The one-dimensional exponential model of Li–H

Four electrons on a continuous line repel by w(r) = exp(−r/2), in atomic units. Fixed nuclei of charges 3 and 1 at x = −3 and 3 attract each with v(x) = −3 exp(−|x + 3|/2) − exp(−|x − 3|/2). E is the lowest singlet. Nuclear repulsion is not included.

Bounds, including those on v and orbital energies, are rounded outwards (lower ones down, upper ones up). Gaps come from the printed numbers.

Cutting the line at ±18 with Neumann conditions can only lower E, and v ≥ −0.002 outside. With one, two, three or four electrons out there, their repulsion dropped and the rest bounded as below, the energy is at least −4.198 − 0.002 = −4.200, −3.563 − 2 × 0.002 = −3.567, −2.125 − 3 × 0.002 = −2.131 or −4 × 0.002 = −0.008. So a lower bound for |x| < 18 holds on the whole line, up to −4.200.

At the nuclei, v(−3) = −3 − exp(−3) = −3.050 and v(3) = −3 exp(−3) − 1 = −1.149. Inside the cuts, orbitals 1 to 6 have energies of at least −2.125, −1.154, −0.799, −0.661, −0.384, −0.200. Dropping w gives E ≥ −2 × 2.125 − 2 × 1.154 = −6.558.

A preliminary trial state gives E ≤ −4.4. Bazley's inequality w ≥ P[P(w + c)⁻¹P]⁻¹P − c holds for any projection P and shift c > 0. If P keeps the orbital products with energy under the cutoff −4.4 + 6c, all others stay at or above −4.4, and a finite matrix gives the bound. Projected singly, the pairs in the orbitals (1,1,2,2), even or odd under exchange, would trade means for harmonic means:
pair | number | ⟨w⟩ | 1/⟨1/(w + 0.02)⟩ − 0.02
(1,1) even | 1 | 0.705 | 0.644
(1,2) odd | 3 | 0.514 − 0.085 ≈ 0.429 | 0.361
(1,2) even | 1 | 0.514 + 0.085 ≈ 0.599 | 0.488
(2,2) even | 1 | 0.482 | 0.315
First order is about −6.558 + 0.705 + 3 × 0.429 + 0.599 + 0.482 ≈ −3.485. The cutoff −4.28 keeps 89 singlets and gives −4.467. The best trial state's main configurations in the first eight orbitals have these uncertified weights.
orbitals | energy | in that matrix's lowest state | in the best trial state
(1,1,2,3) | −2 × 2.125 − 1.154 − 0.799 = −6.203 | 0.5189 | 0.5078
(1,1,2,4) | −2 × 2.125 − 1.154 − 0.661 = −6.065 | 0.2390 | 0.2308
(1,1,3,4) | −2 × 2.125 − 0.799 − 0.661 = −5.710 | 0.0542 | 0.0555
(1,1,3,6) | −2 × 2.125 − 0.799 − 0.200 = −5.249 | 0.0342 | 0.0359
(1,1,3,3) | −2 × 2.125 − 2 × 0.799 = −5.848 | 0.0217 | 0.0302
(1,1,2,5) | −2 × 2.125 − 1.154 − 0.384 = −5.788 | 0.0273 | 0.0256
(1,1,3,5) | −2 × 2.125 − 0.799 − 0.384 = −5.433 | 0.0168 | 0.0173
all others | – | 0.0879 | 0.0969

Rayleigh–Ritz with walls at ±18 gives upper bounds, and gaps are relative to w's effect, 2.14.
c | cutoff | Neumann states | lower | upper | gap | time
0.02 | −4.28 | 89 | −4.467 | −4.408 | 2.8% | 90 ms
0.15 | −3.5 | 274 | −4.434 | −4.411 | 1.1% | 0.17 s
0.3 | −2.6 | 822 | −4.4232 | −4.4135 | 0.45% | 0.55 s
So −4.4232 ≤ E ≤ −4.4135. Removing electrons in turn (the least spin is lowest, by Lieb–Mattis) leaves [Li–H]⁺ in [−4.1951, −4.1919], costing 0.2184 to 0.2313, then [Li–H]²⁺ in [−3.56234, −3.56207], costing 0.62956 to 0.63303, then [Li–H]³⁺ in [−2.12456, −2.12453], costing 1.43751 to 1.43781.

Moving the two nuclei gives:
distance | nuclear repulsion | that plus E
5 | 3w(5) = 0.2463 | [−4.296, −4.280]
5.5 | 3w(5.5) = 0.1918 | [−4.286, −4.270]
6 | 3w(6) = 0.14936 | [−4.2739, −4.2641]
6.5 | 3w(6.5) = 0.1163 | [−4.275, −4.258]
7.5 | 3w(7.5) = 0.0706 | [−4.272, −4.254]